Bounds on the spin states of a dimer of σ-, π- and δ-bonded ions with eight electrons

The cluster has eight orbitals and eight electrons, with model parameters in eV:
- ion A: orbitals σ, π, π′ and δ at ε = 0; U = 3, J = 0.7
- ion B: orbitals σ, π, π′ and δ at ε = −2; U = 3, J = 0.7
Each atom has Σ εᵢnᵢ + U Σ nᵢ↑nᵢ↓, plus Kanamori's (U − 5J/2)nᵢnⱼ − 2J Sᵢ·Sⱼ + J(c†ᵢ↑c†ᵢ↓cⱼ↓cⱼ↑ + h.c.) for each pair of its orbitals. The hopping −t Σσ (c†ᵢσ cⱼσ + h.c.) has t = 2 for A(σ)–B(σ); t = 1 for A(π)–B(π) and A(π′)–B(π′); t = 0.25 for A(δ)–B(δ).

E(S) is this finite model's lowest energy with total spin S, measured from 2.8 eV, the rounded minimum without hopping. Which spin is lowest, and how much of the Hilbert space does a proof need?

Bounds are rounded outwards (lower ones down, upper ones up, after a tiny safety margin that can shift even round values). Unless stated otherwise, differences and percentages come from the printed numbers.

Write n(s) for an atom with n electrons and spin s. The atomic multiplets used below are
- A: 2(1) at 0.9; 3(3/2) at 2.7; 3(1/2) at 4.8 and 6.9; 4(2) at 5.4; 4(1) at 8.2 and 9.6; 5(3/2) at 13.2; 5(1/2) at 15.3
- B: 3(3/2) at −3.3; 3(1/2) at −1.2; 4(2) at −2.6; 4(1) at 0.2 and 1.6; 5(3/2) at 3.2; 5(1/2) at 5.3 and 7.4; 6(1) at 9.9

Sort the states of spin S into classes by the multiplet on each atom. If a state's parts have lengths xₖ, then ⟨H⟩ ≥ Σ fₖxₖ² − 2Σ τₖₗxₖxₗ, where fₖ is class k's atomic energy and τₖₗ, for l < k, is the norm of the hopping between two classes. So this comparison matrix's lowest eigenvalue bounds E(S) from below. H also conserves the parity of the electron count in each of {A(σ), B(σ)}, {A(π), B(π)}, {A(π′), B(π′)} and {A(δ), B(δ)}, so each parity sector can have its own matrix, and E(S) is at least the least of their bounds. Numerically a lowest state lies in (even, even, even, even) for S = 0 and 3. There the matrix has 38 classes for S = 0 and five classes for S = 3, of which the table lists the main ones.

class | A B | f | τ to earlier rows, S = 0 | τ to earlier rows, S = 3 | x² at the bound, S = 0 | true weight
1 | 4(2) 4(2) | 0 | – | – | 0.219 | 0.510
2 | 4(1) 4(2) | 2.8 | no such state | – | – | –
3 | 4(2) 4(1) | 2.8 | no such state | – | – | –
4 | 3(3/2) 5(3/2) | 3.1 | 2.75 to 1 | 1.74 to 1, 1.79 to 2, 1.79 to 3 | 0.226 | 0.272
5 | 4(1) 4(1) | 5.6 | 2.13 to 4 | no such state | 0.088 | 0.062
6 | 4(1) 4(1) | 8.2 + 1.6 − 2.8 = 7 | 1.42 to 4 | no such state | 0.042 | 0.0001
7 | 4(1) 4(1) | 9.6 + 0.2 − 2.8 = 7 | 1.42 to 4 | no such state | 0.041 | 0.0001
8 | 5(3/2) 3(3/2) | 7.1 | 2.75 to 1, 2.13 to 5, 1.42 to 6, 1.42 to 7 | 1.74 to 1, 1.79 to 2, 1.79 to 3 | 0.071 | 0.078
9 | 3(1/2) 5(1/2) | 7.3 | 2.96 to 5, 1.66 to 6, 1.66 to 7 | no such state | 0.082 | 0.016
10 | 2(1) 6(1) | 8 | 3.20 to 4, 2.32 to 9 | no such state | 0.052 | 0.032
11 | 4(1) 4(1) | 8.4 | 1.60 to 4, 1.60 to 8, 1.16 to 9 | no such state | 0.040 | 0.017
12 | 3(1/2) 5(1/2) | 4.8 + 7.4 − 2.8 = 9.4 | 2.45 to 6, 1.36 to 10, 1.36 to 11 | no such state | 0.015 | <10⁻⁵
13 | 3(1/2) 5(1/2) | 6.9 + 5.3 − 2.8 = 9.4 | 2.45 to 7, 1.36 to 10, 1.36 to 11 | no such state | 0.015 | <10⁻⁵
14 | 5(1/2) 3(1/2) | 11.3 | 2.96 to 5, 1.66 to 6, 1.66 to 7, 1.16 to 11 | no such state | 0.031 | 0.005
the rest | … | … | … | … | 0.078 | 0.008

With their entries unrounded, the whole matrices' lowest eigenvalues are at least −4.366 and −1.751. Next, keep all states below a cut in f. Alone they give an upper bound. Keeping their coupling to the rest, whose own block is replaced by floors from its comparison matrix, gives a lower bound. For S = 0 the cuts keep 1, 1, 98, 958 and 1608 of 1764 states. The last row is a verified diagonalization, and the others took 71 s in all.

method | E(0) | E(1) | E(2) | E(3)
classes by charge alone | ≥ −5.542 | ≥ −5.160 | ≥ −3.710 | ≥ −2.324
classes by multiplet | ≥ −4.506 | ≥ −5.898 | ≥ −4.608 | ≥ −2.239
classes by multiplet and parity | ≥ −4.366 | ≥ −4.656 | ≥ −3.387 | ≥ −1.751
cut at 1 eV | [−4.366, 0.001] | [−4.656, 0.001] | [−3.387, 0.001] | [−1.751, 0.001]
cut at 3 eV | [−4.366, 0.001] | [−4.656, 0.001] | [−3.387, 0.001] | [−1.463, 0.001]
cut at 6 eV | [−4.366, −1.778] | [−4.656, −1.663] | [−2.870, −1.415] | [−1.463, −0.974]
cut at 10 eV | [−3.138, −2.940] | [−2.852, −2.730] | [−2.273, −2.251] | [−1.463, −1.462]
cut at 16 eV | [−3.069, −3.016] | [−2.819, −2.775] | [−2.273, −2.251] | [−1.463, −1.462]
all states | [−3.0657, −3.0656] | [−2.8172, −2.8171] | [−2.2725, −2.2724] | [−1.4630, −1.4629]

For S = 0 the multiplet bound in the sector shown misses the last row's upper end by 1.3004 eV, or 42% of |E(0)|, which measures the gain from hopping. Making the true state's couplings between classes all negative accounts for 1% of the unrounded slack; that part is interference around loops of classes. Finer classes needn't help: for S = 1 and 2, splitting the charge classes by multiplet lowers the bound. The ground state is a singlet, as the same diagonalization puts the spins not shown at or above −0.01 eV, and the triplet is 248.4 to 248.6 meV higher. Given its upper bound, the rows down to the cut at 10 eV already exclude the other spins shown. Comparing the bounds by multiplet and parity with each other would wrongly favour S = 1.

With every hopping scaled, the bound by multiplet and parity and a numerical eigenvector give these brackets.

factor | E(0) | E(1) | E(2) | E(3) | width/|E(0)|
0.25 | [−0.2220, −0.2169] | [−0.2010, −0.1957] | [−0.1580, −0.1531] | [−0.0915, −0.0883] | 2.4%
0.5 | [−0.926, −0.841] | [−0.868, −0.763] | [−0.696, −0.605] | [−0.402, −0.359] | 10%
1.5 | [−9.707, −6.162] | [−10.286, −5.742] | [−7.159, −4.584] | [−3.613, −3.081] | 58%
2 | [−15.515, −9.731] | [−16.316, −9.167] | [−11.359, −7.201] | [−5.632, −4.901] | 59%